Anticommutators of three-fermion operators for the Hubbard model on a graph of six sites and ten bonds

The number of electrons is free. H is the hopping below for each spin, plus U(n↑ − ½)(n↓ − ½) on each site. Enclose the lowest eigenvalue E₀ for
  (a) the hopping (−4c₁†c₂ − 2c₁†c₃ − 2c₂†c₃ − c₂†c₄ − 2c₃†c₄ − c₃†c₅ − c₃†c₆ − 2c₄†c₅ − 2c₄†c₆ − 4c₅†c₆ + h.c.), with U = 24
  (b) the hopping (−c₁†c₂ − 3c₁†c₃ − c₂†c₃ − 3c₂†c₄ − c₃†c₄ − c₃†c₅ − c₃†c₆ − 2c₄†c₅ − 2c₄†c₆ − 2c₅†c₆ + h.c.), with U = 8
  (c) the hopping (−3c₁†c₂ − 3c₁†c₃ − c₂†c₃ − c₂†c₄ − c₃†c₄ − c₃†c₅ − c₃†c₆ − 4c₄†c₅ − 4c₄†c₆ − 3c₅†c₆ + h.c.), with U = 32, 8, 8, 8, 8, 8 site by site
  (d) the hopping (−2c₁†c₂ − 4c₁†c₃ − 3c₂†c₃ − 3c₂†c₄ − 2c₃†c₄ − 4c₃†c₅ − 4c₃†c₆ − 4c₄†c₅ − 4c₄†c₆ − 4c₅†c₆ + h.c.), with U = 8

Bounds are rounded outwards (lower ones down, upper ones up). Percentages come from the rounded numbers as printed.

(a) For the annihilator χ of one site and spin, let ζ = 2n − 1 for the opposite spin there. Let η be (U/8)ζχ plus each neighbour's annihilator times a share of that bond's hopping. Then η†η + ηη† is the number r², the sum of the squared coefficients. With A = rχ + η and B = rχ − η, A†A + BB† = 2r(r + K), where K is the site's shares of the bonds plus half its interaction. So K ≥ −r. Take
  at c₁, η = 3ζc₁ − 2c₂ − c₃, r² = 9 + 4 + 1 = 14
  at c₂, η = 3ζc₂ − 2c₁ − c₃ − (1/2)c₄, r² = 9 + 4 + 1 + 1/4 = 57/4
  at c₃, η = 3ζc₃ − c₁ − c₂ − c₄ − (1/2)c₅ − (1/2)c₆, r² = 9 + 1 + 1 + 1 + 1/4 + 1/4 = 25/2
  at c₄, η = 3ζc₄ − (1/2)c₂ − c₃ − c₅ − c₆, r² = 9 + 1/4 + 1 + 1 + 1 = 49/4
  at c₅, η = 3ζc₅ − (1/2)c₃ − c₄ − 2c₆, r² = 9 + 1/4 + 1 + 4 = 57/4
  at c₆, η = 3ζc₆ − (1/2)c₃ − c₄ − 2c₅, r² = 9 + 1/4 + 1 + 4 = 57/4
Each bond's two shares add up to its hopping, so H is the sum of the K over sites and spins, and E₀ ≥ −2(√14 + √57/2 + 5√2/2 + 7/2 + √57/2 + √57/2) = −7 − 5√2 − 2√14 − 3√57 ≥ −44.2039.

For an upper bound, use a product of dimers, between which hopping has mean 0. A dimer with hopping t and repulsions U and U′ has the ground-state energy −√(4t² + (U + U′)²/16), and a lone electron has −U/4. Take the dimers 1–2, 3–4 and 5–6. Then E₀ ≤ −√(64 + 144) − √(16 + 144) − √(64 + 144) = −4√10 − 8√13 ≤ −41.4935.

Hence −44.2039 ≤ E₀ ≤ −41.4935, a gap of 49% of the trial energy's depth below the level of separate atoms (at −36). Numerically (uncertified) E₀ ≈ −42.1651, so the lower bound has 75% of the slack.

(b) Take
  at c₁, η = ζc₁ − (1/2)c₂ − (3/2)c₃, r² = 1 + 1/4 + 9/4 = 7/2
  at c₂, η = ζc₂ − (1/2)c₁ − (1/2)c₃ − c₄, r² = 1 + 1/4 + 1/4 + 1 = 5/2
  at c₃, η = ζc₃ − (3/2)c₁ − (1/2)c₂ − (1/2)c₄ − (1/2)c₅ − (1/2)c₆, r² = 1 + 9/4 + 1/4 + 1/4 + 1/4 + 1/4 = 17/4
  at c₄, η = ζc₄ − 2c₂ − (1/2)c₃ − (3/2)c₅ − (3/2)c₆, r² = 1 + 4 + 1/4 + 9/4 + 9/4 = 39/4
  at c₅, η = ζc₅ − (1/2)c₃ − (1/2)c₄ − c₆, r² = 1 + 1/4 + 1/4 + 1 = 5/2
  at c₆, η = ζc₆ − (1/2)c₃ − (1/2)c₄ − c₅, r² = 1 + 1/4 + 1/4 + 1 = 5/2
So E₀ ≥ −2(√14/2 + √10/2 + √17/2 + √39/2 + √10/2 + √10/2) = −3√10 − √14 − √17 − √39 ≥ −23.5966.

Take the dimers 1–3, 2–4 and 5–6. Then E₀ ≤ −√(36 + 16) − √(36 + 16) − √(16 + 16) = −4√2 − 4√13 ≤ −20.0790.

Hence −23.5966 ≤ E₀ ≤ −20.0790, a gap of 44% of the trial energy's depth below the level of separate atoms (at −12). Numerically E₀ ≈ −21.3583, so the lower bound has 64% of the slack.

(c) Take
  at c₁, η = 4ζc₁ − (5/2)c₂ − (5/2)c₃, r² = 16 + 25/4 + 25/4 = 57/2
  at c₂, η = ζc₂ − (1/2)c₁ − (1/2)c₃ − (1/2)c₄, r² = 1 + 1/4 + 1/4 + 1/4 = 7/4
  at c₃, η = ζc₃ − (1/2)c₁ − (1/2)c₂ − (1/2)c₄ − (1/2)c₅ − (1/2)c₆, r² = 1 + 1/4 + 1/4 + 1/4 + 1/4 + 1/4 = 9/4
  at c₄, η = ζc₄ − (1/2)c₂ − (1/2)c₃ − (5/2)c₅ − (5/2)c₆, r² = 1 + 1/4 + 1/4 + 25/4 + 25/4 = 14
  at c₅, η = ζc₅ − (1/2)c₃ − (3/2)c₄ − (3/2)c₆, r² = 1 + 1/4 + 9/4 + 9/4 = 23/4
  at c₆, η = ζc₆ − (1/2)c₃ − (3/2)c₄ − (3/2)c₅, r² = 1 + 1/4 + 9/4 + 9/4 = 23/4
So E₀ ≥ −2(√114/2 + √7/2 + 3/2 + √14 + √23/2 + √23/2) = −3 − √7 − 2√14 − 2√23 − √114 ≥ −33.3979.

Take the dimers 1–2, 3–5 and 4–6. Then E₀ ≤ −√(36 + 100) − √(4 + 16) − √(64 + 16) = −6√5 − 2√34 ≤ −25.0783.

Hence −33.3979 ≤ E₀ ≤ −25.0783, a gap of 118% of the trial energy's depth below the level of separate atoms (at −18). Numerically E₀ ≈ −29.5118, so the upper bound has 53% of the slack.

(d) Take
  at c₁, η = ζc₁ − c₂ − c₃, r² = 1 + 1 + 1 = 3
  at c₂, η = ζc₂ − c₁ − c₃ − c₄, r² = 1 + 1 + 1 + 1 = 4
  at c₃, η = ζc₃ − 3c₁ − 2c₂ − c₄ − (5/2)c₅ − (5/2)c₆, r² = 1 + 9 + 4 + 1 + 25/4 + 25/4 = 55/2
  at c₄, η = ζc₄ − 2c₂ − c₃ − 2c₅ − 2c₆, r² = 1 + 4 + 1 + 4 + 4 = 14
  at c₅, η = ζc₅ − (3/2)c₃ − 2c₄ − 2c₆, r² = 1 + 9/4 + 4 + 4 = 45/4
  at c₆, η = ζc₆ − (3/2)c₃ − 2c₄ − 2c₅, r² = 1 + 9/4 + 4 + 4 = 45/4
So E₀ ≥ −2(√3 + 2 + √110/2 + √14 + 3√5/2 + 3√5/2) = −4 − 2√3 − 6√5 − 2√14 − √110 ≥ −38.8520.

Take the dimers 1–3, 2–4 and 5–6. Then E₀ ≤ −√(64 + 16) − √(36 + 16) − √(64 + 16) = −8√5 − 2√13 ≤ −25.0996.

Hence −38.8520 ≤ E₀ ≤ −25.0996, a gap of 105% of the trial energy's depth below the level of separate atoms (at −12). Numerically E₀ ≈ −32.0969, so the upper bound has 51% of the slack.